Which operators carry a lower bound: 4 electrons in 4 orbitals of Si₅ as a trigonal bipyramid with edges of 2.50 Å

Si₅, as a trigonal bipyramid (apexes last) with edges of 2.50 Å. We keep 4 electrons in 4 atom-centred combinations of RHF/6-31G orbitals, and freeze the other 66. They are 1 = py(Si1), 2 = p(Si4), 3 = p(Si5), 4 = s(Si4).

Let a_p and b_p remove an up and a down electron from orbital p, and E_pq = a_p†a_q + b_p†b_q. Then H = Σ h_pq E_pq + ½ Σ (pq|rs) (E_pq E_rs − δ_qr E_ps) is defined by these rounded integrals, with h_pq = h_qp and (pq|rs) = (qp|rs) = (rs|pq). Any others are set to zero. That can drop small repulsion integrals. With that and the rounding, this H is only a model of the active space. Energies are in millihartree.
h11 = −929, h22 = −1079, h33 = −671, h44 = −1319, h12 = −136, h13 = 146, h14 = −64, h23 = 45, h24 = −85, h34 = −2
(11|11) = 421, (11|22) = 232, (11|33) = 231, (11|44) = 184, (22|22) = 377, (22|33) = 148, (22|44) = 362, (33|33) = 379, (33|44) = 125, (44|44) = 429
(12|12) = 5, (13|13) = 5, (14|14) = 2, (23|23) = 2, (24|24) = 67
(11|12) = 7, (11|13) = −6, (11|14) = −15, (11|23) = 6, (11|24) = 37, (11|34) = 2, (22|12) = 2, (22|13) = −7, (22|14) = 7, (22|23) = −4, (22|24) = 26, (33|12) = 8, (33|14) = −8, (33|23) = −5, (33|24) = 12, (44|12) = −6, (44|13) = −4, (44|14) = 10, (44|23) = −5, (44|24) = −11
(12|24) = 9, (13|24) = −2, (14|24) = −5

E₀ is the lowest energy of this finite-basis H for N↑ = 2 up and N↓ = 2 down electrons. Write u_p = a_p†a_p and d_p = b_p†b_p for the occupations. ⟨H⟩ is linear in the moments, the expectation values of normal-ordered products, which make up the reduced density matrices (RDMs). As H is real, we can take the state to be real, so that a product and its adjoint have the same moment. We also average every state over exchanging up and down, so that ⟨d1⟩ = ⟨u1⟩ and so on. Minimizing ⟨H⟩ over all values of the moments that meet a chosen set of necessary conditions is a semidefinite program, and gives a lower bound (the variational 2-RDM method, or bootstrap).

The N-representability conditions that we impose are:
- Sum rules: ⟨(N↑ − 2)X⟩ = ⟨(N↓ − 2)X⟩ = 0, where X is 1, a_p†a_q or b_p†b_q.
- Box bounds: a product of occupations has a moment between 0 and 1, and any other moment is within ±0.5.
- ⟨A†A⟩ ≥ 0 for each single operator A that is a product of one or two creators or annihilators.
- The square O†O has ⟨O†O⟩ ≥ 0 for every real combination O of the operators in a chosen basis, so that their moment matrix ⟨A†B⟩ is positive semidefinite. It has a block for each way of changing N↑ and N↓, up to exchanging them: a†a (with b†b and 1), a†b, aa, ba, a†a†, a†b†, a and a†. Complete blocks give the P (pair), Q (hole pair) and G (particle–hole) conditions.

This H is small enough to diagonalize, so we do that first. To make a trial state, we take the main kets of the exact lowest state, and optimize and round their amplitudes. This trial state, which we don't normalize, gives an upper bound. In its kets, pq creates the singlet pair a_p†b_q† + a_q†b_p†, and pp creates a_p†b_p†.
ψ = 200|11 44⟩ − 163|13 44⟩ + 157|12 44⟩ − 113|23 44⟩ + 81|33 44⟩ + 75|22 44⟩ + 22|11 34⟩ + 21|12 34⟩ − 18|11 22⟩ + 17|13 22⟩ + 17|22 34⟩ + 11|14 33⟩ − 10|11 24⟩ + 10|24 33⟩ − 8|22 33⟩ + 3|13 24⟩
Its energy is U ≈ −3341.096, and its correlation energy, counted from the determinant of its most occupied natural orbitals, is 13.8. The orbitals hold 1.02, 0.49, 0.52 and 1.97 electrons. By the gap we mean U minus the lower bound, and by a gain or loss a rise or fall of the lower bound. We also use E₀ to judge our progress and decide when to stop.

We start with all 101 operators in the basis. The bound is then −3341.761, and the gap is 0.665. Adding the T1 and T2 conditions as well, ⟨O†O + OO†⟩ ≥ 0 for every cubic O, would leave 0.086. The question is which of our operators the bound needs, if we let the gap grow to a limit of about 2.9. Choices are made before rounding, and ties or very near ties are broken arbitrarily. Gains, losses and computed bounds follow from the rounded gaps, so a very small gain or loss shows as zero. Moments, matrix entries, weights and other diagnostics are each rounded from unrounded values, so they can disagree in the last digits, or show as zero when small. Numbers are computed in floating point unless they are called proved. Proved bounds are rounded outwards, and the windows between them come from the printed numbers, as do percentages. By the minimizer we mean the optimal moments, taken near their analytic centre if they aren't unique.

Leaving aside the smallest blocks:
block | operators | gap without it | gap with no other block
a†a | 33 | 6.81 | 10.06
a†b | 16 | 1.278 | 123.4
aa | 6 | 0.665 | 537
ba | 16 | 2.678 | 302
a†a† | 6 | 0.665 | 537
a†b† | 16 | 2.614 | 258.0

The dual solution is a certificate: it writes ⟨H⟩ as the bound plus nonnegative terms, such as weighted squares. A term's slack is its value in ψ, so the slacks add up to the gap and show where the bound, or ψ, falls short. In a tight certificate, an operator's square can therefore have a large weight only if the operator nearly annihilates ψ. A certificate's split into squares isn't unique, so squares that we quote in different places can come from different splits.

These are some of the certificate's main squares:
weight | operator | slack
107 | a1†b1 + 0.56 a2†b2 + 0.44 a3†b3 − 0.4 a3†b1 + … | 0.07
102 | a1†b1† − 0.55 a1†b3† − 0.55 a3†b1† + 0.53 a3†b3† + … | 0.07
78 | b1a1 + 0.41 b3a1 + 0.41 b1a3 + 0.19 b4a2 + … | 0.02
69 | d1 − 0.57 u2 + 0.52 u1 − 0.5 a1†a2 + … | 0.04
65 | a2†b3 + 0.85 a4†b1 + 0.61 a3†b2 − 0.56 a4†b3 + … | 0.08
51 | u1 − 0.78 d2 − 0.56 a3†a1 + 0.4 u2 + … | 0.02
The operator b1a1 + 1.4 b3a1 takes an electron from the antibonding combination of py(Si1) and p(Si5), φ1 + 1.4φ3 (where φ_p is orbital p), which holds only 0.016 down electrons. So its square averages to only 0.019 in ψ, against 0.22 for b1a1 alone.
The operator u1 − 1.5 a1†a2 takes an electron from the antibonding combination of py(Si1) and p(Si4), φ1 − 1.5φ2, which holds only 0.011 up electrons. So its square averages to only 0.028 in ψ, against 0.51 for u1 alone.
Since a4†b1 puts an electron into the nearly full s(Si4), it nearly annihilates ψ, and its square averages to only 0.0082 there.

We first remove the whole of blocks aa, a and a†, which leaves a gap of 0.665. We then try removing each operator in turn, and drop a2†a1, a2†a3, u4, b4†b3, d4, b3a1 and a1†b4†, which add little. That leaves a gap of 0.672. From here we remove one operator at a time. Removing an operator is like adding an infinite ε to its diagonal entry in the moment matrix. As ε grows, the bound falls at the rate Z, the operator's diagonal entry in the certificate's Gram matrix. But Z shrinks as other operators take over, at first over the range r = −Z/(dZ/dε). So Zr is a rough guide to the loss. It is usually too low, and far too low if the others can't take over fully. One extra solve gives Z and r for every operator, from the interior-point solver's Hessian on the central path at a barrier weight of gap/200. The first time, we try every removal by solving again. After that we try the four with the least Zr, five at random, and those that lost least when last tried. We take the one that loses least, and the tables show it with a random sample of the others that we tried.

With 80 operators left, the gap is 0.672. We try 80 removals, and show 8.
operator | Z | r | Zr | loss
a1†a3 | 13 | 0.0013 | 0.017 | 0.034
u3 | 15 | 0.00060 | 0.009 | 0.009
b3†b4 | 0.55 | 0.012 | 0.007 | 0.007
a1†b2 | 16 | 0.0014 | 0.022 | 0.028
a2†b4 | 4.3 | 0.014 | 0.060 | 0.097
b2a4 | 6.0 | 0.0036 | 0.022 | 0.042
a2†b3† | 7.2 | 0.0033 | 0.024 | 0.045
a3†b1† | 38 | 0.0025 | 0.10 | 0.192
We remove b3†b4, which moves an electron from s(Si4) to p(Si5).

Next we remove b1†b4, which leaves a gap of 0.680.

With 78 operators left, the gap is 0.680. We try 9 removals, and show 7.
operator | Z | r | Zr | loss
a2†a4 | 0.85 | 0.011 | 0.009 | 0.012
d2 | 60 | 0.00056 | 0.034 | 0.037
d3 | 21 | 0.0012 | 0.025 | 0.057
a1†b3 | 28 | 0.0012 | 0.034 | 0.102
a3†b4 | 4.8 | 0.016 | 0.077 | 0.129
a2†b4† | 73 | 0.00014 | 0.010 | 0.020
a4†b3† | 3.9 | 0.0021 | 0.008 | 0.011
We remove a4†b3†, which puts a pair into p(Si5) and s(Si4).

With 77 operators left, the gap is 0.691. We try 10 removals, and show 6.
operator | Z | r | Zr | loss
a2†a4 | 0.85 | 0.011 | 0.009 | 0.013
u3 | 17 | 0.0010 | 0.017 | 0.022
b1†b3 | 26 | 0.0012 | 0.031 | 0.043
b2†b3 | 35 | 0.0024 | 0.084 | 0.211
b1a2 | 20 | 0.0019 | 0.038 | 0.066
b2a3 | 6.0 | 0.0021 | 0.013 | 0.017
We remove a2†a4, which moves an electron from s(Si4) to p(Si4). That makes a3†a1 matter more: its loss rises from 0.033 to 0.060.

Next we remove b3a2, which leaves a gap of 0.720.

With 75 operators left, the gap is 0.720. We try 12 removals, and show 6.
operator | Z | r | Zr | loss
b2†b4 | 0.81 | 0.062 | 0.050 | 0.073
b4†b2 | 18 | 0.00079 | 0.014 | 0.031
a1†b3 | 33 | 0.0012 | 0.040 | 0.114
b4a1 | 3.0 | 0.0050 | 0.015 | 0.022
b4a2 | 3.7 | 0.0035 | 0.013 | 0.019
a2†b4† | 76 | 0.00014 | 0.011 | 0.023
We remove b4a2, which takes a pair from p(Si4) and s(Si4).

With 74 operators left, the gap is 0.739. We try 12 removals, and show 9.
operator | Z | r | Zr | loss
a1†a3 | 8.1 | 0.0017 | 0.014 | 0.029
u3 | 12 | 0.0014 | 0.017 | 0.023
d2 | 42 | 0.00056 | 0.024 | 0.036
b4†b2 | 19 | 0.00077 | 0.015 | 0.033
a2†b3 | 54 | 0.0018 | 0.10 | 0.253
b2a1 | 8.1 | 0.0020 | 0.016 | 0.021
b4a1 | 3.4 | 0.011 | 0.037 | 0.066
a2†b4† | 80 | 0.00013 | 0.010 | 0.024
a3†b4† | 10 | 0.0034 | 0.034 | 0.061
We remove b2a1, which takes a pair from py(Si1) and p(Si4).

Next we remove u3, which leaves a gap of 0.784.

With 72 operators left, the gap is 0.784. We try 15 removals, and show 7.
operator | Z | r | Zr | loss
a1†a3 | 5.1 | 0.0033 | 0.017 | 0.027
a3†a1 | 7.1 | 0.0023 | 0.016 | 0.052
d2 | 14 | 0.0012 | 0.017 | 0.040
b2a3 | 10 | 0.0031 | 0.031 | 0.046
b1a4 | 5.2 | 0.0052 | 0.027 | 0.041
a2†a3† | 2.2 | 0.010 | 0.022 | 0.039
a2†b4† | 110 | 0.00013 | 0.014 | 0.026
We remove a2†b4†, which puts a pair into p(Si4) and s(Si4). That makes a1†b2† matter more: its loss rises from 0.206 to 0.374.

With 71 operators left, the gap is 0.810. We try 12 removals, and show 7.
operator | Z | r | Zr | loss
a1†a3 | 4.8 | 0.0037 | 0.018 | 0.032
a3†a1 | 5.8 | 0.0028 | 0.016 | 0.052
a2†b1 | 48 | 0.0022 | 0.11 | 0.117
a3†b1 | 34 | 0.0036 | 0.12 | 0.305
a4†b2 | 18 | 0.0011 | 0.020 | 0.042
a2†a3† | 2.5 | 0.011 | 0.028 | 0.059
a3†a4† | 24 | 0.0046 | 0.11 | 0.219
We remove a1†a3, which moves an electron from p(Si5) to py(Si1).

With 70 operators left, the gap is 0.842. We try 13 removals, and show 7.
operator | Z | r | Zr | loss
a1†a4 | 1.4 | 0.086 | 0.12 | 0.285
a3†a1 | 8.3 | 0.0022 | 0.018 | 0.056
a3†a2 | 17 | 0.0022 | 0.037 | 0.053
b1†b3 | 23 | 0.0061 | 0.14 | 0.315
d2 | 16 | 0.0013 | 0.021 | 0.042
a4†b2 | 19 | 0.0010 | 0.019 | 0.034
b2a4 | 10 | 0.0043 | 0.043 | 0.071
We remove a4†b2, which moves an electron from p(Si4) to s(Si4) and flips its spin. That makes d1 matter more: its loss rises from 0.377 to 0.502.

With 69 operators left, the gap is 0.876. We try 16 removals, and show 8.
operator | Z | r | Zr | loss
a3†a2 | 18 | 0.0024 | 0.043 | 0.062
b1†b2 | 19 | 0.0027 | 0.051 | 0.082
a4†b4 | 22 | 0.0015 | 0.033 | 0.166
b2a3 | 12 | 0.0041 | 0.049 | 0.083
b4a3 | 6.1 | 0.0080 | 0.049 | 0.082
b3a4 | 3.8 | 0.010 | 0.038 | 0.069
a2†a3† | 2.1 | 0.010 | 0.021 | 0.055
a3†b4† | 15 | 0.0089 | 0.13 | 0.208
We remove a2†a3†, which puts a pair into p(Si4) and p(Si5).
The new minimizer has ⟨u2u4⟩ = 0.2340 (0.2368 in ψ) and ⟨u2a3†a4⟩ = 0.0253 (0.0276 in ψ; coefficient 0 in ⟨H⟩). For A = a2†a4†, B = a1†a3†, C = a1†a4† and D = a2†a3†,
⟨A†A⟩ = 1 − ⟨u2⟩ − ⟨u4⟩ + ⟨u2u4⟩ = 0.00638
⟨A†B⟩ = ⟨a1†a3†a4a2⟩ = 0.03571, ⟨B†B⟩ = 1 − ⟨u1⟩ − ⟨u3⟩ + ⟨u1u3⟩ = 0.2340
⟨A†C⟩ = −⟨a1†a2⟩ + ⟨u4a1†a2⟩ = −0.00407, ⟨B†C⟩ = −⟨a3†a4⟩ + ⟨u1a3†a4⟩ = −0.0253, ⟨C†C⟩ = 1 − ⟨u1⟩ − ⟨u4⟩ + ⟨u1u4⟩ = 0.0080
⟨A†D⟩ = −⟨a3†a4⟩ + ⟨u2a3†a4⟩ = −0.05534, ⟨B†D⟩ = −⟨a1†a2⟩ + ⟨u3a1†a2⟩ = −0.3375, ⟨C†D⟩ = ⟨a1†a4†a3a2⟩ = 0.0422, ⟨D†D⟩ = 1 − ⟨u2⟩ − ⟨u3⟩ + ⟨u2u3⟩ = 0.4989
So O = A + 0.4B − 0.4C + 0.4D has ⟨O†O⟩ = −0.00093, against 0.0012 in ψ.

With 68 operators left, the gap is 0.931. We try 12 removals, and show 6.
operator | Z | r | Zr | loss
a3†a1 | 15 | 0.0033 | 0.050 | 0.071
a4†a3 | 10 | 0.0043 | 0.043 | 0.153
a1†b1 | 70 | 0.0036 | 0.25 | 0.307
a4†b4 | 21 | 0.0014 | 0.029 | 0.140
b1a4 | 7.0 | 0.0060 | 0.042 | 0.064
a4†b1† | 7.3 | 0.0044 | 0.032 | 0.056
We remove a4†b1†, which puts a pair into py(Si1) and s(Si4).
The new minimizer has ⟨a2†b2†b4a4⟩ = −0.061 (−0.053 in ψ; coefficient 134 in ⟨H⟩). For A = a4†b4†, B = a4†b1†, C = a2†b2† and D = a1†b3†,
⟨A†A⟩ = 1 − 2⟨u4⟩ + ⟨u4d4⟩ = 0.007206
⟨A†B⟩ = −⟨a1†a4⟩ + ⟨d4a1†a4⟩ = −0.00327, ⟨B†B⟩ = 1 − ⟨u1⟩ − ⟨u4⟩ + ⟨u1d4⟩ = 0.0097
⟨A†C⟩ = ⟨a2†b2†b4a4⟩ = −0.06089, ⟨B†C⟩ = ⟨a1†b4†b2a2⟩ = 0.0122, ⟨C†C⟩ = 1 − 2⟨u2⟩ + ⟨u2d2⟩ = 0.5476
⟨A†D⟩ = ⟨a1†b3†b4a4⟩ = 0.0176, ⟨B†D⟩ = ⟨a1†b3†b1a4⟩ = −0.011, ⟨C†D⟩ = ⟨a1†b3†b2a2⟩ = −0.069, ⟨D†D⟩ = 1 − ⟨u1⟩ − ⟨u3⟩ + ⟨u1d3⟩ = 0.38
So O = A + 0.2B + 0.1C − 0.02D has ⟨O†O⟩ = −0.00012, against 0.00049 in ψ.

Next we remove these, with the gap after each: a3†a1 → 1.045; d2 → 1.100; b3a4 → 1.157; b3†b2 → 1.231.

With 63 operators left, the gap is 1.231. We try 15 removals, and show 5.
operator | Z | r | Zr | loss
b1†b2 | 7.4 | 0.0054 | 0.040 | 0.067
a1†b2 | 31 | 0.0025 | 0.078 | 0.120
b1a1 | 96 | 0.0065 | 0.62 | 0.515
b4a3 | 10 | 0.011 | 0.11 | 0.182
a3†a4† | 12 | 0.0041 | 0.049 | 0.113
We remove b1†b2, which moves an electron from p(Si4) to py(Si1). That makes a2†b1 matter more: its loss rises from 0.145 to 0.234.

Next we remove a3†a4†, which leaves a gap of 1.417.

With 61 operators left, the gap is 1.417. We try 10 removals, and show 8.
operator | Z | r | Zr | loss
a3†a4 | 0.49 | 0.081 | 0.040 | 0.116
b2†b1 | 65 | 0.016 | 1.0 | 1.63
b2†b4 | 1.1 | 0.051 | 0.056 | 0.134
a1†b2 | 40 | 0.0031 | 0.12 | 0.183
a4†b4 | 30 | 0.0018 | 0.054 | 0.244
b4a3 | 11 | 0.0089 | 0.10 | 0.170
a3†b2† | 8.3 | 0.0063 | 0.052 | 0.127
a4†b2† | 229 | 0.0039 | 0.89 | 0.679
We remove a3†a4, which moves an electron from s(Si4) to p(Si5).

Next we remove these, with the gap after each: a3†b2† → 1.645; a1†b2 → 1.778; a1†b3 → 1.863; a1†a4† → 2.059.

With 56 operators left, the gap is 2.059. We try 10 removals, and show 9.
operator | Z | r | Zr | loss
a4†a3 | 7.9 | 0.0046 | 0.036 | 0.190
b2†b4 | 1.4 | 0.14 | 0.20 | 0.281
a1†b1 | 80 | 0.0049 | 0.39 | 0.521
a2†b1 | 68 | 0.0072 | 0.49 | 0.407
a2†b2 | 91 | 0.0049 | 0.45 | 2.99
a2†b4 | 3.2 | 0.028 | 0.090 | 0.146
a4†b4 | 38 | 0.0017 | 0.065 | 0.280
b1a3 | 112 | 0.0070 | 0.78 | 1.21
a1†a3† | 4.0 | 0.020 | 0.080 | 0.212
We remove a2†b4, which moves an electron from s(Si4) to p(Si4) and flips its spin.

Next we remove a3†b4, which leaves a gap of 2.310.

With 54 operators left, the gap is 2.310. We try 9 removals, and show 7.
operator | Z | r | Zr | loss
a4†a3 | 12 | 0.0034 | 0.041 | 0.246
a4†b4 | 16 | 0.0053 | 0.085 | 0.188
b2a4 | 30 | 0.0070 | 0.21 | 0.380
a1†a2† | 24 | 0.032 | 0.77 | 1.21
a1†a3† | 5.5 | 0.020 | 0.11 | 0.275
a3†b1† | 11 | 0.012 | 0.13 | 0.296
a3†b4† | 7.2 | 0.0087 | 0.063 | 0.103
We remove a3†b4†, which puts a pair into p(Si5) and s(Si4).
The new minimizer has ⟨d4a2†a4⟩ = 0.023 (0.017 in ψ; coefficient −44 in ⟨H⟩) and ⟨u2d4⟩ = 0.231 (0.237 in ψ). For A = a4†b2†, B = a4†b4†, C = a3†b4† and D = a1†b2†,
⟨A†A⟩ = 1 − ⟨u2⟩ − ⟨u4⟩ + ⟨u2d4⟩ = 0.00568
⟨A†B⟩ = −⟨a2†a4⟩ + ⟨d4a2†a4⟩ = 0.00194, ⟨B†B⟩ = 1 − 2⟨u4⟩ + ⟨u4d4⟩ = 0.0093
⟨A†C⟩ = ⟨a2†b4†b3a4⟩ = 0.00276, ⟨B†C⟩ = −⟨a3†a4⟩ + ⟨d4a3†a4⟩ = 0.0000, ⟨C†C⟩ = 1 − ⟨u3⟩ − ⟨u4⟩ + ⟨u3d4⟩ = 0.0166
⟨A†D⟩ = −⟨a1†a4⟩ + ⟨d2a1†a4⟩ = −0.0314, ⟨B†D⟩ = ⟨a1†b2†b4a4⟩ = 0.0313, ⟨C†D⟩ = ⟨a1†b2†b4a3⟩ = 0.0055, ⟨D†D⟩ = 1 − ⟨u1⟩ − ⟨u2⟩ + ⟨u1d2⟩ = 0.390
So O = A − 0.6B − 0.2C + 0.13D has ⟨O†O⟩ = −0.00048, against 0.00074 in ψ.

Next we remove these, with the gap after each: a4†b4 → 2.600; a1†a3† → 2.822.

Every removal that we try now would take the gap past our limit, so we stop. A check of all the removals shows that the cheapest, of a1†b4, would raise it to 3.13. We end with these 51 operators, for which the bound is −3343.918 and the gap is 2.822:
Block a†a: all but a1†a3, a2†a1, a2†a3, a2†a4, a3†a1, u3, a3†a4, u4, b1†b2, b1†b4, d2, b3†b2, b3†b4, b4†b3 and d4
Block a†b: all but a1†b2, a1†b3, a2†b4, a3†b4, a4†b2 and a4†b4
Block ba: all but b2a1, b3a1, b3a2, b4a2 and b3a4
Block a†a†: a1†a2†, a2†a4†
Block a†b†: all but a1†b4†, a2†b4†, a3†b2†, a3†b4†, a4†b1† and a4†b3†

Losses don't add. Two operators that can stand in for each other lose more together than the sum, and two that need each other lose less. We try a random 40 of the 911 pairs that share an orbital or a block. These are the three that lose most relative to the sum, the two that lose least, and one more at random:
A | B | without A | without B | without both
b2†b4 | b2a2 | 0.48 | 1.26 | 4.01
b2†b4 | a4†b2† | 0.48 | 1.39 | 2.68
a1†b1 | a1†b2† | 1.94 | 0.42 | 9.13
a1†b1 | a3†b1† | 1.94 | 0.47 | 8.60
b1a1 | b3a3 | 2.85 | 4.64 | 6.07
b4a1 | b2a3 | 0.66 | 1.01 | 1.31

The sum-of-squares certificate for the conditions that we chose, rounded to rational numbers and verified in exact arithmetic, proves E₀ ≥ −3343.919. These are some of its main squares:
weight | operator | slack
105 | a1†b1† − 0.75 a1†b3† + 0.51 a2†b1† − 0.45 a2†b3† + … | 0.29
102 | b1a3 + 0.91 b1a1 + 0.51 b2a4 − 0.47 b1a4 + … | 0.16
99 | a1†a2 − 0.72 d1 − 0.7 d3 − 0.67 b2†b1 + … | 0.34
88 | a2†b2 − 0.42 a2†b1 − 0.31 a3†b1 + 0.28 a2†b3 + … | 0.10
66 | a1†b1 + 0.74 a2†b1 − 0.49 a4†b3 − 0.45 a3†b1 + … | 0.08
39 | a2†b3 + 0.9 a4†b1 + 0.78 a2†b1 − 0.76 a3†b1 + … | 0.12
The operator b1a3 + 0.7 b1a1 takes an electron from the antibonding combination of p(Si5) and py(Si1), φ3 + 0.7φ1, which holds only 0.016 up electrons. So its square averages to only 0.010 in ψ, against 0.15 for b1a3 alone.

With the trial state, we have proved −3343.919 ≤ E₀ ≤ −3341.096, a window of 2.823, or 20% of ψ's correlation energy. Our earlier diagonalization gave E₀ ≈ −3341.183, so the lower bound is off by 2.736 and the upper by 0.087.